Boundary terms in a cluster bound for the Hubbard model on the square lattice at n = 1

Spin-½ electrons move on an infinite two-dimensional lattice. The bond vectors, in the lattice basis, are (1,0), (0,1). Each site has four bonds.

  H = −Σ_bonds t T_ij + Σ_sites (U/2) q_i²,

with T_ij = Σ_σ (c†_iσ c_jσ + h.c.) and q_i = n_i − 1. Here t = 1 and U = 6. There is n = 1 electron per site, and e is the ground-state energy per site.

Take the cluster 01 02 10 11 12 21, with sites numbered 1 to 6 in that order. Sites are named by position, so 10 is the site at (1,0). Which equalities between the means of equivalent operators raise its lower bound on e most, starting from equal weights?

Bounds are rounded outwards (lower ones down, upper ones up). Gaps and percentages come from the printed numbers.

Averaging a ground state over the lattice's symmetries keeps its energy and gives equivalent terms equal means. So if a cluster operator h has the same total coefficient, for each type of term, as one cell of H, then e = ⟨h⟩, which is at least the lowest level λ of h over all sectors of particle number and Sᶻ. Particle–hole symmetry makes a chemical potential unnecessary. A cluster's means refer to the lowest state of h, or to a mixture if there are several. The cluster has the bonds 12 14 25 34 45 46. Equal weights give
  h = −(1/3)(T_12 + T_14 + T_25 + T_34 + T_45 + T_46) + 0.5(q_1² + q_2² + q_3² + q_4² + q_5² + q_6²),
and e ≥ −1.1897. The largest sector has 400 states. Some of the means that should agree are (uncertified)
  q_1² 0.191, q_2² 0.248, q_3² 0.149, q_4² 0.316;
  T_12 1.046, T_14 0.615, T_34 1.056.

Upper bounds come from trial states. Uncorrelated sites, filled at random so as to minimize just the on-site terms, have energy 0. A Hartree–Fock state in a doubled cell (local spins up to 0.41, hardly any net spin) gives e ≤ −0.5926. Separate strips holding 7/8 of the bonds, in matrix-product states of bond dimension 120, give e ≤ −0.5829. A gap is the distance from a lower bound to −0.5926, relative to the energy 0.5926 gained over the uncorrelated sites.

If operators F and G are equivalent in the lattice, a multiple of F − G may be added to h, and the best one forces ⟨F⟩ = ⟨G⟩. Below, operators are averaged over the permutations generated by (1 5)(3 6). We write S_i for the spin at i, X_ij = Σ_σ (c†_iσ c_jσ + h.c.)(n_i,−σ − ½), Y_ij = Σ_σ (c†_iσ c_jσ + h.c.)(n_i,−σ − n_j,−σ)², S_ij = ½ c†_i σ c_j + h.c. (σ being the Pauli matrices) and R_kij = c†_k↑ c†_k↓ (c_i↓ c_j↑ + c_j↓ c_i↑) + h.c. For the five types of operator whose means disagree most, among simple ones on up to three orbitals, imposing just the most violated relation gives
  Y_12 − Y_14, with mean 0.474: e ≥ −1.1423;
  T_34 − T_14, with mean 0.441: e ≥ −1.1546;
  q_4² T_12 − q_1² T_45, with mean 0.241: e ≥ −1.0997;
  S_1·S_4 − S_1·S_2, with mean 0.195: e ≥ −1.1414;
  q_4² − q_3², with mean 0.167: e ≥ −1.1007.
Each step below makes such trials and keeps the best, reoptimizing all coefficients. An arrow is a translation, and ~ another symmetry.
step | F | G | their sites | ⟨F⟩, ⟨G⟩ before | both after | lower bound | its rise as a share of the starting gap
1 | q_4² T_12 | q_1² T_45 | 11 01 02 ~ 01 11 12 | 0.307, 0.066 | 0.175 | −1.0997 | 15%
2 | q_4² | q_3² | 11 → 10 | 0.264, 0.096 | 0.189 | −1.0122 | 15%
3 | Y_12 | Y_14 | 01 02 ~ 01 11 | 0.836, 0.403 | 0.587 | −0.9597 | 8.8%
4 | S_1·S_24 | S_4·S_36 | 01 02 11 ~ 11 10 21 | −0.101, −0.321 | −0.156 | −0.9353 | 4.1%
5 | S_3·S_6 | S_2·S_4 | 10 21 ~ 02 11 | 0.157, 0.059 | 0.081 | −0.9261 | 1.5%
6 | S_1·S_5 | S_2·S_4 | 01 12 ~ 02 11 | 0.150, 0.081 | 0.102 | −0.9177 | 1.4%
7 | q_3² T_14 | q_2² T_14 | 10 01 11 ~ 02 01 11 | 0.194, 0.124 | 0.155 | −0.9136 | 0.7%
8 | X_15 | X_13 | 01 12 ~ 01 10 | 0.091, 0.032 | 0.072 | −0.9116 | 0.3%
9 | R_156 | R_136 | 01 12 21 ~ 01 10 21 | 0.010, −0.042 | −0.006 | −0.9092 | 0.4%

At step 2 the largest mismatch, 0.213 between Y_12 and Y_14, would have gained 0.0100, against 0.0875 for the one kept. Steps 1, 3, 4, 5, 6, 7, 8 and 9 bring in operators that h did not contain. Rounded to three decimals, the final certificate adds to h
  0.331(q_4² T_12 − q_1² T_45) + 1.04(q_4² − q_3²) + 0.206(Y_12 − Y_14) + 0.21(S_1·S_24 − S_4·S_36) + 0.122(S_3·S_6 − S_2·S_4) + 0.185(S_1·S_5 − S_2·S_4) + 0.099(q_3² T_14 − q_2² T_14) + 0.08(X_15 − X_13) + 0.062(R_156 − R_136).
With 0, 1, 2, … electrons the lowest levels are about 3.00, 1.00, −0.26, −0.74, −0.883, −0.909, −0.909, −0.909, −0.883, −0.74, −0.26, 1.00, 3.00. The proved minimum gives e ≥ −0.9095. A separate certificate, not shown, has less rounded coefficients, and its own minimum over all particle numbers gives −0.9092.

Optimizing the weights of H's terms imposes 5 relations and gives −0.9799. Whole families, with P_ij = c†_i↑ c†_i↓ c_j↓ c_j↑ + h.c., add to that:
family | more relations | lower bound | share of that gap closed
+ q_k² S_i·S_j | 18 | −0.9124 | 17%
+ S_k·S_ij | 9 | −0.9294 | 13%
+ X_ij | 6 | −0.9297 | 13%
+ R_kij | 9 | −0.9351 | 12%
+ S_i·S_j | 5 | −0.9451 | 9.0%
+ q_k² T_ij | 9 | −0.9458 | 8.8%
+ P_ij | 5 | −0.9483 | 8.2%
+ q_k T_ij | 9 | −0.9502 | 7.7%
+ q_i q_j | 5 | −0.9542 | 6.6%
+ Y_ij | 2 | −0.9646 | 4.0%
+ q_i² q_j² | 5 | −0.9648 | 3.9%
+ the families on up to two orbitals together | 28 | −0.9002 | 21%
+ the families on up to three orbitals together | 82 | −0.8730 | 28%
The first eight families' largest mismatches at the optimized weights are q_3² S_4·S_6 0.008 against q_4² S_1·S_2 −0.052; S_2·S_15 −0.018 against S_4·S_36 −0.285; X_15 0.169 against X_42 0.023; R_124 0.162 against R_436 0.104; S_3·S_6 0.160 against S_2·S_4 0.049; q_4² T_12 0.170 against q_1² T_25 0.109; P_24 −0.002 against P_36 −0.078; q_4 T_36 −0.104 against q_1 T_24 −0.162.
The last row took 12 s from a warm start, and the nine chosen relations reach 89% of its gain over their starting point.

The gap 0.2804 of the best bound splits among the terms of H by the difference of their uncertified means:
term | coefficient per site | mean in the bound | in the best trial state | part of the gap
q_i² | 3 | 0.24204 | 0.15755 | −0.2535
T_ij | −2 | 0.79955 | 0.53262 | 0.5339

Result: −0.8730 ≤ e ≤ −0.5926, a gap of 47%. The lower bound comes from adding the families on up to three orbitals together, by a separate certificate that is not shown.